Frustrating spins 1/2 on an 8-site fragment of the face-centred cubic lattice

All 8 sites have spin s = 1/2. H = Σ J Sᵢ·Sⱼ over 12 bonds:
J = 1 on 1–4, 2–6, 3–4, 3–6, 4–5, 4–7, 6–7, 6–8
J = x on 1–2, 1–3, 2–3, 4–6
As x rises from 0, bound the first point x* at which the ground state's total spin changes.

Bounds are rounded outwards (lower ones down, upper ones up), and the intercepts and slopes of the states' lines are rounded up. Percentages come from the printed bounds.

Write H = A + xB. For x ≤ 0, Lieb–Mattis applies to the sublattices {1,2,3,5,7,8} and {4,6}, of spins 6×1/2 = 3 and 2×1/2 = 1, so S = 2. Let E be the lowest energy with S = 2, and F that of the other 4 sectors. Certified diagonalization (<0.1 s) gives, at x = 0:
S | multiplets | energy ≥ | slope ⟨B⟩ ≤
0 | 14 | −2.351 | −0.437
1 | 28 | −2.689 | 0.038
2 | 20 | −2.957 | 0.855
3 | 7 | −0.781 | 0.959
4 | 1 | 1.999 | 1.001

Split B into solvable pieces, with S(…) summing spins:
  0.5 S(1,2,3)² ≥ 0.5×(1/2)×(3/2) = 0.375
  S₄·S₆ ≥ −(1/2)×(1/2 + 1) = −0.75
Subtract the squares' s(s+1) terms, 1.5×0.75 = 1.125. So B ≥ 0.375 − 0.75 − 1.125 = −1.5. By Weyl, F ≥ −2.689 − 1.5x while E's state at x = 0 gives E ≤ −2.956 + 0.855x, so x* ≥ 0.267/2.355 ≥ 0.113.

E and F are concave, so they lie above their chords and below their states' lines ⟨A⟩ + x⟨B⟩. The spin holds while one of E's lines is under F's chords, and has changed once one of F's lines is under E's chords. A coarse scan first finds the spin changed at x = 0.5, so start there.
x = 0.5: E ≥ −2.564 with line −2.904 + 0.682x, and F ≥ −2.901 (S = 1) with line −2.602 − 0.595x.
  −2.956 + 0.855x minus F's chord is −0.267 at 0 and 0.3725 at 0.5, so x* ≥ 0.5×0.267/0.6395 ≥ 0.208.
  −2.602 − 0.595x minus E's chord is 0.355 at 0 and −0.3355 at 0.5, so x* ≤ 0.5×0.355/0.6905 ≤ 0.258.
x = 0.23: E ≥ −2.766 with line −2.949 + 0.801x, and F ≥ −2.754 (S = 1) with line −2.644 − 0.472x.
  [0, 0.23] is safe: at worst, at 0.23, −2.764 < −2.754.
  −2.949 + 0.801x minus F's chord is −0.01077 at 0.23 and 0.3525 at 0.5, so x* ≥ 0.23 + 0.27×0.01077/0.36327 ≥ 0.2380.
  −2.644 − 0.472x minus E's chord is 0.01344 at 0.23 and −0.316 at 0.5, so x* ≤ 0.23 + 0.27×0.01344/0.32944 ≤ 0.2411.
x = 0.243: E ≥ −2.7553 with line −2.9488 + 0.7966x, and F ≥ −2.7593 (S = 1) with line −2.6417 − 0.4834x.
  −2.9488 + 0.7966x minus F's chord is −0.011582 at 0.23 and 0.0040738 at 0.243, so x* ≥ 0.23 + 0.013×0.011582/0.0156558 ≥ 0.2396.
  −2.6417 − 0.4834x minus E's chord is 0.013118 at 0.23 and −0.0038662 at 0.243, so x* ≤ 0.23 + 0.013×0.013118/0.0169842 ≤ 0.2401.

So 0.2396 ≤ x* ≤ 0.2401. The width is 0.21% of the lower end, and Weyl's bound reached 47% of that end. To first order in x, S = 1 would cross at (−2.689 + 2.957)/(0.855 − 0.038) ≈ 0.328. Classical spins start to cant near 0.205. Further diagonalization finds a ground state with S = 1 at x = 0.241, 0.5, 1, 1.5, 2, 3 and 5; S = 0 at x = 10.